Six-state clock model on the rectangular lattice, with J₁, J₂, J₃ and J₅

The infinite rectangular lattice consists of the integer points (x, y), with metric R² = x² + 2y². Each site has an angle φ that is a multiple of 60°, and H = Σ 2J cos(φᵢ − φⱼ), counting each pair once, with couplings labelled by symmetry class.

class | R² | example | pairs per site
1 | 1 | (0,0) to (1,0) | 1
2 | 2 | (0,0) to (0,1) | 1
3 | 3 | (0,0) to (1,1) | 2
5 | 6 | (0,0) to (2,1) | 2

Bound the ground-state energy per site, E₀, for (J₁, J₂, J₃, J₅) = (6, 5, 3, −2), (3, 1, −1, −1), (3, −2, 1, 1), (−12, 2, 7, −7) and (3, −3, 1, 3).

With spatial averages C = ⟨2cos(φᵢ − φⱼ)⟩, the energy per site is E = J₁C₁ + J₂C₂ + 2J₃C₃ + 2J₅C₅. An inequality that holds in every state of a small cluster can be averaged over all the cluster's symmetry images. That makes it a linear constraint on these moments in any configuration, periodic or not. Below, a, b, c, … are the values on a cluster's sites, in order, and brackets give the classes of their pairs. Each step adds a constraint that the last optimum violates, and minimizes E again. The steps were picked from a wider search, with the final certificate known.

For (6, 5, 3, −2), E = 6C₁ + 5C₂ + 6C₃ − 4C₅. Term by term, E ≥ −42 at the moments (C₁, C₂, C₃, C₅) = (−2, −2, −2, 2).
On the right triangle a (0,0), b (1,0), c (0,1) [ab in class 1; ac in 2; bc in 3], with [ab] for 2cos(a − b), 2[ab] + [ac] + [bc] ≥ −4 in all 6³ states, so L₁ = 4 + 2C₁ + C₂ + C₃ ≥ 0. It was −4 at the last optimum; now linear programming gives E ≥ −30 at (0, −2, −2, 2).
On the triangle a (0,0), b (1,0), c (2,1) [ab in 1; bc in 3; ac in 5], −[ab] − 2[ac] + [bc] ≥ −4 in all 6³ states, so L₂ = 4 − C₁ + C₃ − 2C₅ ≥ 0. It was −2; now E ≥ −26 at (−2/3, −2, −2/3, 2).
On the sites of L₁, [ab] + 2[ac] + [bc] ≥ −4 in all 6³ states, so L₃ = 4 + C₁ + 2C₂ + C₃ ≥ 0. It was −4/3; now E ≥ −25 at (−1, −1, −1, 2).
On the rectangle a (0,0), b (1,0), c (0,1), d (1,1) [ab, cd in 1; ac, bd in 2; ad, bc in 3], [ab] + [ac] + [ad] + [bc] + [bd] + [cd] ≥ −4 in all 6⁴ states, so L₄ = 2 + C₁ + C₂ + C₃ ≥ 0. It was −1; now E ≥ −22 at (−2, 2, −2, 2).
The certificate is E + 22 = 5L₄ + (2 + C₁) + (2 + C₃) + 4(2 − C₅), in which no term is negative. From above, a search of periodic cells suggests φ = 240° where x ≡ 0 mod 2; otherwise φ = 60° (2-site cell). Per cell 2cos(φᵢ − φⱼ) sums to −4 over 2, 4 over 2, −8 over 4 and 8 over 4 pairs, which matches the optimum, so E₀ = −22.
Relative to the ordering energy (a uniformly random configuration’s energy minus this one’s), 22, the gap went 91%, 36%, 18%, 14%, 0, and dropping one constraint reopens it to 14% (L₄). For general couplings the multipliers are J₂ on L₄, J₁ − J₂ on (2 + C₁), 2J₃ − J₂ on (2 + C₃) and −2J₅ on (2 − C₅). Varying J₂ alone, the proof holds for 0 ≤ J₂ ≤ 6.

For (3, 1, −1, −1), E = 3C₁ + C₂ − 2C₃ − 2C₅. With L₁ to L₄, E ≥ −16 at (−2, −2, 2, 2).
On the sites of L₂, 2[ab] − [ac] − [bc] ≥ −4 in all 6³ states, so L₅ = 4 + 2C₁ − C₃ − C₅ ≥ 0. It was −4; now E ≥ −10 at (0, −2, 2, 2).
On the sites of L₁, −[ab] + 2[ac] − [bc] ≥ −4 in all 6³ states, so L₆ = 4 − C₁ + 2C₂ − C₃ ≥ 0. It was −2; now E ≥ −28/3 at (−2/3, −2, 2/3, 2).
On the sites of L₂, [ab] − 2[ac] − [bc] ≥ −4 in all 6³ states, so L₇ = 4 + C₁ − C₃ − 2C₅ ≥ 0. It was −4/3; now E ≥ −9 at (−1, −2, 1, 1).
The certificate is E + 9 = (3/2)L₅ + (1/4)L₆ + (1/4)L₇ + (1/2)(2 + C₂). Take φ = 300° where 2x + 3y ≡ 0 mod 6; φ = 240° for 5; φ = 180° for 4; φ = 120° for 3; φ = 60° for 2; otherwise φ = 0° (6-site cell). Per cell 2cos(φᵢ − φⱼ) sums to −6 over 6, −12 over 6, 12 over 12 and 12 over 12 pairs, which matches the optimum, so E₀ = −9.
Relative to the ordering energy, 9, the gap went 78%, 11%, 3.7%, 0, and dropping one constraint reopens it to 33% (L₅), 3.7% (L₆) or 3.7% (L₇). The simpler choice of φ = 300° where x + y ≡ 0 mod 2; otherwise φ = 120° (2-site cell) has moments (−2, −2, 2, −2), so the certificate's nonzero term is L₇ = 4, and it lies (1/4)·4 = 1 above the lower bound.

For (3, −2, 1, 1), E = 3C₁ − 2C₂ + 2C₃ + 2C₅. With L₁ to L₇, E ≥ −18 at (−2, 2, −2, −2).
On the sites of L₂, 2[ab] + [ac] + [bc] ≥ −4 in all 6³ states, so L₈ = 4 + 2C₁ + C₃ + C₅ ≥ 0. It was −4; now E ≥ −12 at (0, 2, −2, −2).
On the sites of L₂, [ab] + 2[ac] + [bc] ≥ −4 in all 6³ states, so L₉ = 4 + C₁ + C₃ + 2C₅ ≥ 0. It was −2; now E ≥ −34/3 at (−2/3, 2, −2, −2/3).
On the sites of L₂, [ab] + [ac] + 2[bc] ≥ −4 in all 6³ states, so L₁₀ = 4 + C₁ + 2C₃ + C₅ ≥ 0. It was −4/3; now E ≥ −11 at (−1, 2, −1, −1).
The certificate is E + 11 = (5/4)L₈ + (1/4)L₉ + (1/4)L₁₀ + 2(2 − C₂). Take φ = 300° where x ≡ 0 mod 3; φ = 180° for 1; otherwise φ = 60° (3-site cell). Per cell 2cos(φᵢ − φⱼ) sums to −3 over 3, 6 over 3, −6 over 6 and −6 over 6 pairs, which matches the optimum, so E₀ = −11.
Relative to the ordering energy, 11, the gap went 64%, 9.1%, 3.0%, 0, and dropping one constraint reopens it to 15% (L₈), 3.0% (L₉) or 3.0% (L₁₀). For general couplings the multipliers are (3J₁ − 2J₃ − 2J₅)/4 on L₈, (6J₅ − J₁ − 2J₃)/4 on L₉, (6J₃ − J₁ − 2J₅)/4 on L₁₀ and −J₂ on (2 − C₂). Varying J₃ alone, the proof holds for 5/6 ≤ J₃ ≤ 3/2. Above 3/2 the structure is beaten by φ = 240° where x ≡ 0 mod 2; otherwise φ = 60° (2-site cell), with moments (−2, 2, −2, 2).

For (−12, 2, 7, −7), E = −12C₁ + 2C₂ + 14C₃ − 14C₅. With L₁ to L₁₀, E ≥ −56 at (2, −2, −2, 0).
On the sites of L₂, −[ab] − [ac] + 2[bc] ≥ −4 in all 6³ states, so L₁₁ = 4 − C₁ + 2C₃ − C₅ ≥ 0. It was −2; now E ≥ −136/3 at (2, −4/3, −2/3, 2/3).
On the sites of L₂, −2[ab] − [ac] + [bc] ≥ −4 in all 6³ states, so L₁₂ = 4 − 2C₁ + C₃ − C₅ ≥ 0. It was −4/3; now E ≥ −44 at (1, −2, −1, 1).
The certificate is E + 44 = 4L₂ + L₆ + 5L₁₁ + L₁₂. Take φ = 300° where x + 3y ≡ 0 mod 6; φ = 240° for 1; φ = 180° for 2; φ = 120° for 3; φ = 60° for 4; otherwise φ = 0° (6-site cell). Per cell 2cos(φᵢ − φⱼ) sums to 6 over 6, −12 over 6, −12 over 12 and 12 over 12 pairs, which matches the optimum, so E₀ = −44.
Relative to the ordering energy, 44, the gap went 27%, 3.0%, 0, and dropping one constraint reopens it to 12% (L₂), 6.1% (L₁₁) or 3.0% (L₁₂). Dropping just L₆ costs nothing. As C₅ = 1 − (3/4)L₂ + (1/4)L₁₁ + (1/4)L₁₂, any configuration within ε of E₀ has 1 − (3/16)ε ≤ C₅ ≤ 1 + (1/4)ε.

For (3, −3, 1, 3), E = 3C₁ − 3C₂ + 2C₃ + 6C₅. With L₁ to L₁₂, E ≥ −20 at (−2, 2, 2, −2).
On the sites of L₁, [ab] − 2[ac] − [bc] ≥ −4 in all 6³ states, so L₁₃ = 4 + C₁ − 2C₂ − C₃ ≥ 0. It was −4; now E ≥ −18 at (0, 2, 0, −2).
The certificate is E + 18 = (5/2)L₉ + (1/2)L₁₃ + 2(2 − C₂) + (2 + C₅). Take φ = 240° where x ≡ 0 mod 4; φ = 180° for 3; φ = 60° for 2; otherwise φ = 0° (4-site cell). Per cell 2cos(φᵢ − φⱼ) sums to 0 over 4, 8 over 4, 0 over 8 and −16 over 8 pairs, which matches the optimum, so E₀ = −18.
Relative to the ordering energy, 18, the gap went 11%, 0, and dropping one constraint reopens it to 19% (L₉) or 11% (L₁₃). The simpler choice of φ = 300° where x ≡ 0 mod 3; φ = 180° for 1; otherwise φ = 60° (3-site cell) has moments (−1, 2, −1, −1), so the certificate's nonzero term is 2 + C₅ = 1, and it lies 1 above the lower bound.

The searches whose results were kept took 0.2 s.